Quantum bond vibrations in a C₁₃H₁₁ skeleton with one five-membered ring and one six-membered ring

In a Su–Schrieffer–Heeger model without Coulomb terms, 13 π electrons in all, each of spin ½, move on 13 carbon atoms, bonded along 1–2–3–4–5–6–7–8–9–5, 7–13–12–11–10–8. The one-electron matrix h has −t on each of the 14 bonds, and each t is the coordinate of its own untruncated oscillator, with the potential (t − 1)²/κ and the quantum ω. In units of an unstrained bond's hopping, κ = 0.8 and ω = 0.2. Enclose the ground energy E, counted from the free oscillators' zero-point energy.

Bounds are rounded outwards (lower ones down, upper ones up), and both terms of a bond's energy are rounded so as to lower it. The tables' gaps come from the printed numbers.

At t = 1, det(x + h) = (x − 1)(x + 1)(x⁴ + 2x³ − 2x² − 3x + 1)(x⁷ − 2x⁶ − 7x⁵ + 13x⁴ + 13x³ − 21x² − 5x + 4). The occupied Hückel levels are −2.379, −1.823, −1.487, −1.194, −1.000, −0.379, −0.295, the last singly, which before rounding give −16.820. A Lewis structure that doubles 2–3, 4–5, 6–7, 8–9, 10–11, 12–13, at t = 1.8, gives E ≤ −6·2.8 = −16.8.

At any geometry the electrons' energy is at least −tr|X|, with X = h − μ, and tr|X| ≤ tr(A + XA⁻¹X)/2 for every matrix A > 0. That is quadratic in the t's, so H lies above a set of softened harmonic oscillators. For μ = 0 and a diagonal A, each atom adds −A/2. A bond gains −ct², with c the mean of 1/A on its two atoms, and its ground energy is −c/(1 − κc) + (ω/2)(√(1 − κc) − 1).
A = 2.3, as in McClelland's bound, gives E ≥ −13·1.15 − 14(0.6667 + 0.0193) = −24.554. Better, take A = 1.7 on the one atom with one bond, 2.2 on the nine atoms with two bonds and 2.6 on the three atoms with three bonds:
one bond of type 1–2: c = 195/374, 1 − κc = 109/187, energy −0.8945 − 0.0237
five bonds of type 2–2: c = 5/11, 1 − κc = 7/11, energy −0.7143 − 0.0203
seven bonds of type 2–3: c = 60/143, 1 − κc = 95/143, energy −0.6316 − 0.0185
one bond of type 3–3: c = 5/13, 1 − κc = 9/13, energy −0.5556 − 0.0168
So E ≥ −(1·1.7 + 9·2.2 + 3·2.6)/2 − 1·0.9182 − 5·0.7346 − 7·0.6501 − 1·0.5724 = −24.3643.

From above, relaxing the bonds to t = 1 + κp, with p the bond order, moves the levels to −3.44, −2.73, −2.26, −1.76, −1.52, −0.77, −0.40, at an elastic cost of 4.290. From the unrounded levels, that determinant gives E ≤ −21.062, and mixing in states with one phonon and one electron–hole pair gives E ≤ −21.165 (30 ms). The tables give upper minus lower bound relative to the upper bound's gain over Hückel, here 4.345. The choice A = |X|, with μ at the Fermi level, makes the inequality exact at one geometry, but here μ lies on the half-filled level, so |X| is singular. The first two rows are worked above, and the last bound is a separate certificate with a full matrix A.
A | E ≥ | gap
a number | −24.554 | 78%
by number of bonds | −24.3643 | 74%
optimized (30 ms) | −21.824 | 15%

The optimized A leaves frequencies of 0.34, 0.40, 0.52, 0.54, 0.56, 0.60, 0.66, 0.69, 0.72, 0.77, 0.78, 0.79, 0.80, 0.82 times ω. Against the determinant it loses 0.762, 34% of that in the potential's minimum and 66% in zero-point energy, while the phonon admixture gains 0.103. Uncertified:
bonds | relaxed t | mean t in the lower bound
1–2 | 1.74 | 1.71
2–3 | 1.30 | 1.32
3–4 | 1.70 | 1.65
4–5 | 1.29 | 1.33
5–6, 5–9 | 1.50 | 1.46
6–7, 8–9 | 1.37 | 1.42
7–8 | 1.40 | 1.37
7–13, 8–10 | 1.50 | 1.45
10–11, 12–13 | 1.51 | 1.54
11–12 | 1.53 | 1.48

one change | range of relaxed t | E ≥, optimized A | E ≤ | gap
ω = 0.03 | as above | −21.359 | −21.079 | 6.6%
ω = 0.3 | as above | −22.064 | −21.208 | 20%
ω = 0.5 | as above | −22.500 | −21.285 | 27%
ω = 1 | as above | −23.461 | −21.436 | 44%
κ = 0.1 | 1.04 to 1.09 | −17.532 | −17.363 | 31%
κ = 0.2 | 1.09 to 1.18 | −18.169 | −17.905 | 24%
κ = 0.3 | 1.12 to 1.27 | −18.791 | −18.448 | 21%
κ = 1.2 | 1.39 to 2.13 | −24.228 | −23.349 | 13%
κ = 1.5 | 1.45 to 2.43 | −26.037 | −24.994 | 13%